The saturation field of the spin-1 XXZ J₁–J₂ chain with single-ion anisotropy

Each site n ∈ ℤ has a spin Sₙ of length 1 (ħ = 1), and

H = H₀ − h Sᶻ_total, with H₀ = Σₙ [−(SˣₙSˣₙ₊₁ + SʸₙSʸₙ₊₁) − 2 SᶻₙSᶻₙ₊₁ + 1.5 (SˣₙSˣₙ₊₂ + SʸₙSʸₙ₊₂) + 3 SᶻₙSᶻₙ₊₂ − (Sᶻₙ)²].

Bracket h_sat, the least h at which the polarized state is a ground state.

Bounds and percentage ranges are rounded outwards (lower ends down, upper ends up), sometimes with a tiny safety margin. Excesses come from the printed numbers.

The polarized state has ⟨H₀⟩ = −2 × 1 + 3 × 1 − 1 = 0 per site. A magnon (one spin lowered by a step) of momentum k costs h + T(k), with T(k) = −1 − 2 cos k + 3 cos 2k.

With u = cos k, h + T = h + 6u² − 2u − 4. This is h at k = 0 and h + 4 at k = π. Over all k, the largest root in h occurs at cos k = 1/6. Below it a magnon lowers the energy, so h_sat ≥ h₁ = 25/6, where h + T = 6(u − 1/6)².

For each spin let ν = s − Sᶻ and β = S⁺/√(2s). Then, summing the quadratic form over sites, H = const + β†(h + T)β + V, with

V = Σₙ [−2 νₙνₙ₊₁ + 3 νₙνₙ₊₂ + (h − 3) νₙ(νₙ − 1)/2].

At h = 25/6, with |A|² = A†A, β†(h + T)β = Σₙ [(1/12) |3S⁺ₙ − S⁺ₙ₊₁ + 3S⁺ₙ₊₂|²]. Magnons attract through νₙνₙ₊₁, so h₁ might not suffice.

N magnons that change H₀ by E prove h_sat ≥ −E/N. A site named twice is lowered twice. On Bloch sums of the magnon pairs S₁S₂, S₁S₄, S₁S₆ and S₁S₈ with momentum π, H₀ changes by [[−7, 3, 0, 0], [3, −2, 3, 0], [0, 3, −2, 3], [0, 0, 3, −2]], with lowest level at most −8.7626, so h_sat ≥ 4.3813, above h₁. Each row below limits the span from the first magnon to the last, in sites, which cramps the larger N.

N | greatest span | states | momentum | mean span | h_sat ≥ | above h₁?
2 | 48 | 49 | π | 2.1 | 4.3999 | yes
3 | 24 | 324 | 0.6π | 6.4 | 4.3402 | yes
4 | 12 | 430 | 0 | 1.8 | 4.6027 | yes
5 | 8 | 378 | 0.39π | 5.2 | 4.2990 | yes
6 | 6 | 216 | π | 5.3 | 3.9690 | no

The four magnons favour S₁S₁S₂S₂ (61%), S₁S₂S₂S₃ (20%) and S₁S₁S₂S₄ (2.8%), with the rest spread over other configurations.

From above, H is the sum of the translates of

K = −(1/2) (Sˣ₁Sˣ₂ + Sʸ₁Sʸ₂ + Sˣ₂Sˣ₃ + Sʸ₂Sʸ₃) − Sᶻ₁Sᶻ₂ − Sᶻ₂Sᶻ₃ + (3/2) (Sˣ₁Sˣ₃ + Sʸ₁Sʸ₃) + 3 Sᶻ₁Sᶻ₃ − (1/3) [(Sᶻ₁)² + (Sᶻ₂)² + (Sᶻ₃)²] − h[(1/3) (Sᶻ₁ + Sᶻ₂ + Sᶻ₃)],

whose polarized state lies below all its states with 1, 2, 3 and 4 magnons beyond h ≈ 9.50000, 7.462, 4.645 and 3.731 respectively (no larger number needs more than the highest of these), so h_sat ≤ 9.50001. Longer runs of sites, and added terms that cancel between translates, give these upper bounds:

cluster | equal shares | best terms added | excess over 4.6027 | time
S₁S₂S₃ | 9.50001 | 5.00001 | 8.6% | 0.07 s
S₁…S₄ | 5.318 | 5.00001 | 8.6% | 0.1 s
S₁…S₅ | 6.555 | 4.728 | 2.7% | 0.4 s

So 4.6027 ≤ h_sat ≤ 4.728, which exceeds h₁ by 10.4 to 13.5%. The lower bound comes from the row with N = 4 and greatest span 12, and the upper from the row S₁…S₅, by separate certificates that are not printed.

With coupling g on (Sᶻₙ)², and 2, 3 and 4 magnons kept within spans of only 32, 16 and 10 sites, which can understate or hide their binding:

g | h₁ | reached at | from 2 to 4 magnons | best upper bound on S₁…S₅
−0.25 | 59/12 | cos k = 1/6 | 5.1499 (N = 2) | 5.4623
−0.5 | 14/3 | cos k = 1/6 | 4.8999 (N = 2) | 5.2123
−1.5 | 11/3 | cos k = 1/6 | 4.5114 (N = 4) | 4.6197
−2 | 19/6 | cos k = 1/6 | 4.4462 (N = 4) | 4.5381
−3 | 13/6 | cos k = 1/6 | 4.3571 (N = 4) | 4.4233